Spectral gap of a quantum graph with ten vertices and twelve wires

The wires are AB, CE, DE, DG, FG of length 1; AF, BC of length 2; AH, CI, GJ of length 3; BD, EF of length 4. The Hamiltonian is −d²/dx², with ψ continuous and outgoing slopes that add up to zero at each vertex, so λ₁ = 0. Bound the gap λ₂. Then enclose the next levels.

Bounds are rounded outwards (lower ones down, upper ones up). Percentages and ratios come from the printed bounds.

Cutting AH, CI or GJ disconnects the graph, so rearrangement compares it only with an interval of the same length 26 (Nicaise): λ₂ ≥ π²/676 ≥ 0.0146.

From above, take ψ linear on each wire, with A = −5, B = −1, C = 5, D = 1, E = 3, F = −1, G = 0, H = −12, I = 12, J = −1.

wire | ℓ | ∫ψ′² | ∫ψ | ∫ψ²
AB | 1 | 16 | −3 | 31/3
AF | 2 | 8 | −6 | 62/3
AH | 3 | 49/3 | −51/2 | 229
BC | 2 | 18 | 4 | 14
BD | 4 | 1 | 0 | 4/3
CE | 1 | 4 | 4 | 49/3
CI | 3 | 49/3 | 51/2 | 229
DE | 1 | 4 | 2 | 13/3
DG | 1 | 1 | 1/2 | 1/3
EF | 4 | 4 | 4 | 28/3
FG | 1 | 1 | −1/2 | 1/3
GJ | 3 | 1/3 | −3/2 | 1
all | 26 | 90 | 7/2 | 536

With its mean removed, λ₂ ≤ 90/(536 − (7/2)²/26) = 624/3713 ≤ 0.1681.

On all such functions, ∫ψ′² − 0.15∫ψ² has the diagonal (1.533, 1.4, 1.533, 1.95, 1.95, 1.4, 2.083, 0.1833, 0.1833, 0.1833) and the off-diagonals −1.025 for ℓ = 1, −0.55 for ℓ = 2, −0.4083 for ℓ = 3 and −0.35 for ℓ = 4. Of its pivots 1.53, 0.715, 1.11, 1.71, 0.057, −10.3, 4.95, 0.117, 0.055, 0.047, one is negative, so these functions' gap exceeds 0.15. The rest of a general ψ vanishes at the vertices, adds its energy without a cross term, and costs at least π²/16. By Cauchy–Schwarz, 1/λ₂ ≤ 1/0.15 + 16/π², so λ₂ ≥ 0.1206. Dividing the wires into equal elements, the same two arguments give:

length | nodes | lower | upper | width/upper | time
1 | 24 | 0.1492 | 0.1516 | 1.6% | 2 ms
1/2 | 50 | 0.14960 | 0.15018 | 0.39% | 3 ms
1/4 | 102 | 0.14967 | 0.14983 | 0.11% | 7 ms
1/8 | 206 | 0.149698 | 0.149734 | 0.024% | 30 ms

On a wire of length ℓ, a solution of energy k² is fixed by its end values, which allows an exact count. The number of levels below k² is Σ⌊kℓ/π⌋ plus the number of negative Gaussian pivots of the vertex matrix with diagonal Σ cot kℓ and off-diagonals −1/sin kℓ.

Here every kℓ is below π, so only the pivots count.

k | pivots, A to J | count
0.38691 | 3.91, 1.71, 2.71, 4.09, −0.605, 12.3, 8.98, 0.208, 0.00039, 0.00034 | 1
0.38692 | 3.91, 1.71, 2.71, 4.09, −0.606, 12.3, 8.98, 0.208, 0.00029, −0.00023 | 2

The count alone gives 0.1496993 ≤ λ₂ ≤ 0.1497071, and its lower bound is 10 times the first one.

The same count encloses the next levels, here beside Friedlander's lower bound (nπ/52)² and the levels ((n − 1)π/26)² of an interval, which are no bound in general.

n | Friedlander | interval | lower | upper
3 | 0.0328 | 0.0584 | 0.1499 | 0.1500
4 | 0.0584 | 0.131 | 0.2764 | 0.2765
5 | 0.0912 | 0.234 | 0.3605 | 0.3606
6 | 0.131 | 0.365 | 0.6248 | 0.6249
7 | 0.178 | 0.526 | 0.7156 | 0.7157
8 | 0.233 | 0.715 | 0.9383 | 0.9384
9 | 0.295 | 0.934 | 1.379 | 1.381
10 | 0.365 | 1.18 | 1.680 | 1.681
11 | 0.441 | 1.46 | 2.160 | 2.161
12 | 0.525 | 1.77 | 2.172 | 2.174